Three different atoms in a one-dimensional trap

Atoms A, B and C of masses 6, 1 and 4 move on a continuous line, each in a harmonic trap with ħ = ω = 1. Pairs repel by gδ(x − x′), with g(AB) = 10, g(AC) = 5 and g(BC) = 5. E is the second level of even parity of the internal motion, without the centre of mass's ½.

Bounds are rounded outwards (lower ones down, upper ones up). Gaps come from the printed numbers.

In mass-scaled coordinates this is a plane oscillator, where a pair of reduced mass μ makes a δ line of strength γ = g√μ: 10√(6/7) = 9.2582 for AB, 5√(12/5) = 7.7460 for AC and 5√(4/5) = 4.4721 for BC. Each ordering fills a wedge of angle φ, with cos²φ = (6/7) × (12/5)/6² = 2/35 (76.17°) for BAC, cos²φ = (6/7) × (4/5)/1² = 24/35 (34.10°) for ABC and cos²φ = (12/5) × (4/5)/4² = 3/25 (69.73°) for ACB. Free levels are 1, 3, 3, 3, 5, 5, 5, 5, …, and hard cores on all three pairs give 1 + 180°/69.73° in ACB, so 3 ≤ E ≤ 3.582.

In the free states with (2, 0), (1, 1) and (0, 2) quanta along and across AB, √π V = 9.2582 × [[1, 0, 0], [0, 0, 0], [0, 0, 1/2]] + 7.7460 × [[0.4478, −0.1360, 0.0808], [−0.1360, 0.1616, 0.3001], [0.0808, 0.3001, 0.8906]] + 4.4721 × [[0.5196, −0.3470, 0.3233], [−0.3470, 0.6465, 0.0188], [0.3233, 0.0188, 0.3339]] ≈ [[15.051, −2.605, 2.072], [−2.605, 4.143, 2.409], [2.072, 2.409, 13.021]], with eigenvalues 2.771, 13.012 and 16.433, so first order estimates 3 + 2.771/√π = 4.563, beyond even the hard-core value.

Weinstein weakens each line by letting it act on only n Hermite modes. With G their free resolvent, each negative eigenvalue of 1/γ + G(ε) is a level lifted above ε. Take ε = 3.19 and the mode exp(−x²/2), which leaves 2.69 for the motion across. On one line G = Γ(−1.095)/2Γ(−0.595) = −1.3902. Between lines √π G = Σⱼ C(2j, j) 4⁻ʲ cos²ʲφ/(2j + 1 − ε):
AB and AC: −1/2.19 − (1/35)/0.19 + (3/2450)/1.81 + (1/17150)/3.81 + 2.92×10⁻⁶/5.81 + …, so the whole series gives G = −0.3421
AB and BC: −1/2.19 − (12/35)/0.19 + (216/1225)/1.81 + (864/8575)/3.81 + 0.0605/5.81 + …, so G = −1.1943
AC and BC: −1/2.19 − (3/50)/0.19 + (27/5000)/1.81 + 0.000540/3.81 + 5.67×10⁻⁵/5.81 + …, so G = −0.4340.
On AB, AC and BC, 1/γ + G = [[0.1080 − 1.3902, −0.3421, −1.1943], [−0.3421, 0.1291 − 1.3902, −0.4340], [−1.1943, −0.4340, 0.2236 − 1.3902]], with eigenvalues −2.64, −1.05 and −0.023. Of four free levels under 3.19, one can stay, so E ≥ 3.19. At 3.24, [[−0.963, −0.319, −0.975], [−0.319, −0.941, −0.391], [−0.975, −0.391, −0.847]] lifts two of four, too few.

Rayleigh–Ritz with polynomials in each wedge's polar coordinates gives upper bounds. Gaps are relative to the shift from 3, about 0.386.
n | trial functions | lower | upper | gap | time
1 | hard cores | 3.19 | 3.59 | 104% | 0.11 s
2 | 19 | 3.381 | 3.410 | 7.5% | 0.13 s
4 | 61 | 3.38553 | 3.38589 | 0.093% | 0.16 s
8 | 127 | 3.385792 | 3.385846 | 0.014% | 0.25 s
16 | 271 | 3.385832 | 3.385845 | 0.0034% | 0.53 s
32 | 433 | 3.3858408 | 3.3858443 | 0.00091% | 1.7 s
So 3.3858408 ≤ E ≤ 3.3858443. Eight modes give 3.357 without AB (whose trial ⟨V⟩ is 0.008), 3.367 without AC (whose trial ⟨V⟩ is 0.013) and 3.230 without BC (whose trial ⟨V⟩ is 0.098).

The same methods enclose the other low levels of this symmetry.
level | free | bounds (lower at n = 8) | all cores hard
lowest | 1 | [3.14682, 3.14761] | 1 + 180°/76.17° ≈ 3.363 in BAC
third | 3 | [5.0791, 5.0824] | 3 + 180°/76.17° ≈ 5.363 in BAC
fourth | 3 | [5.318495, 5.318510] | 3 + 180°/69.73° ≈ 5.581 in ACB
fifth | 5 | [5.36812, 5.36826] | 1 + 360°/76.17° ≈ 5.726 in BAC
sixth | 5 | [5.680088, 5.680100] | 1 + 360°/69.73° ≈ 6.163 in ACB

Scaling all couplings:
g(AB), g(AC), g(BC) | lower at n = 16 | upper
1, 0.5, 0.5 | 3.1190373 | 3.1190375
5, 2.5, 2.5 | 3.3023407 | 3.3023436
20, 10, 10 | 3.462334 | 3.462354
100, 50, 50 | 3.554389 | 3.554401